Temple's bound for an excited level of LiH₇⁹⁺ as a centred hexagonal pyramid

Nucleus 1 (charge 1) is at (0,0,0); nuclei 2–7 (charge 1) are at height z = 0, 1.2 from the z axis, at azimuths 0°, 60°, …, 300°; nucleus 8 (charge 3) is at (0,0,0.96). They are held fixed. An electron in ℝ³, at distances r₁, …, r₈ from them, has H = −½Δ − 1/r₁ − … − 1/r₇ − 3/r₈ in atomic units. We enclose the lowest level E that transforms like sin 3φ (φ is the azimuth) under C₆v, about the centroid, from a trial function's mean ⟨H⟩ and variance σ².

Bounds are rounded outwards (lower ones down, upper ones up), and gaps come from the printed numbers. Each basis's ⟨H⟩ and Eckart's numerator are rounded up, and ρ and Eckart's denominator down.

The point group C₆v makes the sites within {2–7} equivalent. The distances, which the sums use unrounded, are
site | to 1 | to 2 | to 3 | to 4 | to 5 | to 6 | to 7 | to 8 | others' charge/distance, summed
1 | 0 | 1.2 | 1.2 | 1.2 | 1.2 | 1.2 | 1.2 | 0.96 | 8.13
2 | 1.2 | 0 | 1.2 | 2.08 | 2.4 | 2.08 | 1.2 | 1.54 | 5.83
8 | 0.96 | 1.54 | 1.54 | 1.54 | 1.54 | 1.54 | 1.54 | 0 | 4.95

All trial functions below have E's symmetry. If ρ is at most the next level of that symmetry, then ⟨(H−E)(H−ρ)⟩ ≥ 0, so E ≥ ⟨H⟩ − σ²/(ρ − ⟨H⟩) once ⟨H⟩ < ρ. Birman–Schwinger with N Sturmian shells on each of the 8 sites and a bounded tail certifies these floors under the first three such levels:
N | lowest | second | third | time
2 | −6.40 | −5.56 | −5.56 | 8 ms
4 | −3.38 | −2.52 | −2.44 | 10 ms
6 | −3.07 | −2.02 | −1.98 | 20 ms
8 | −3.05 | −1.99 | −1.93 | 30 ms
12 | −3.05 | −1.99 | −1.92 | 0.2 s
18 | −3.043 | −1.986 | −1.919 | 2.8 s
So take ρ = −1.99.

Now give each site Gaussians with exponents 0.05×2.5ʲ, j = 0–16 for p, 0–7 for d and 2–5 for f, and keep their combinations of that symmetry; the interval integrals take 9.3 s. Temple uses the Ritz vector, and Lehmann's bound is Temple's maximized over the basis, which grows in j or in angular momentum, whichever gives the smaller σ². The split is the percentage of σ² within 0.05 of a site, from 0.05 to 0.5, and beyond 0.5 (uncertified).
basis | size | ⟨H⟩ | σ² ≤ | split | Temple | Lehmann | its gap/(−E)
p, j≤4 | 5 | −3.0005 | 0.118 | <1/27/73 | −3.118 | −3.082 | 2.7%
pd, j≤4 | 15 | −3.0374 | 0.0620 | 1/55/44 | −3.097 | −3.077 | 1.3%
pd, j≤6 | 21 | −3.0389 | 0.0259 | 1/14/85 | −3.064 | −3.056 | 0.56%
pdf, j≤6 | 41 | −3.04246 | 0.00336 | 11/66/23 | −3.0457 | −3.0455 | 0.10%
pdf, j≤8 | 45 | −3.042471 | 0.000992 | 12/17/71 | −3.04342 | −3.04331 | 0.028%
pdf, j≤11 | 48 | −3.042471 | 0.000862 | 2/16/82 | −3.04330 | −3.04315 | 0.022%
pdf, j≤16 | 53 | −3.042471 | 0.000869 | 2/17/81 | −3.04330 | −3.04315 | 0.022%
In the last row Temple's bound is 0.000869/1.05 ≈ 0.00083 under ⟨H⟩, and doesn't beat the Sturmian floor −3.043.

Raising the top exponent from 12 to 76 divides σ² by 3.4 and lifts Temple's bound by 0.0023, while the unrounded ⟨H⟩ moves by 1×10⁻⁵.

Leaving out some of the 53 functions moves the two unrounded bounds as follows:
left out | ⟨H⟩ rises by | Lehmann falls by
j>8 | 8.4×10⁻⁸ | 0.00017
exponents up to 0.125 | 3.8×10⁻⁵ | 4.5×10⁻⁵
d | 0.0029 | 0.0055
f | 0.0035 | 0.010
those on {1} | 1.7×10⁻⁵ | 0.00020
those on {2–7} | 0.026 | 0.077
those on {8} | 0.00031 | 0.0027

The second level's floor from N = 2, −5.56, is under E itself and can't serve as ρ. With ρ = −2.52 from N = 4, Temple's last gap would be 0.0017 in place of 0.00083. Lehmann's method with two levels under ρ = −1.92 gives E ≥ −3.04297. Its floor for the second level of this symmetry is no better than the Sturmian one, which, with the second Ritz value, puts that level in [−1.98600, −1.98513], which is [1.0564, 1.0579] above E. By Eckart's inequality, at most (⟨H⟩ − E)/(ρ − E) ≤ 0.00050/1.05 ≤ 0.00048 of the last Ritz vector's squared norm lies outside the true state. Altogether −3.04297 ≤ E ≤ −3.042471.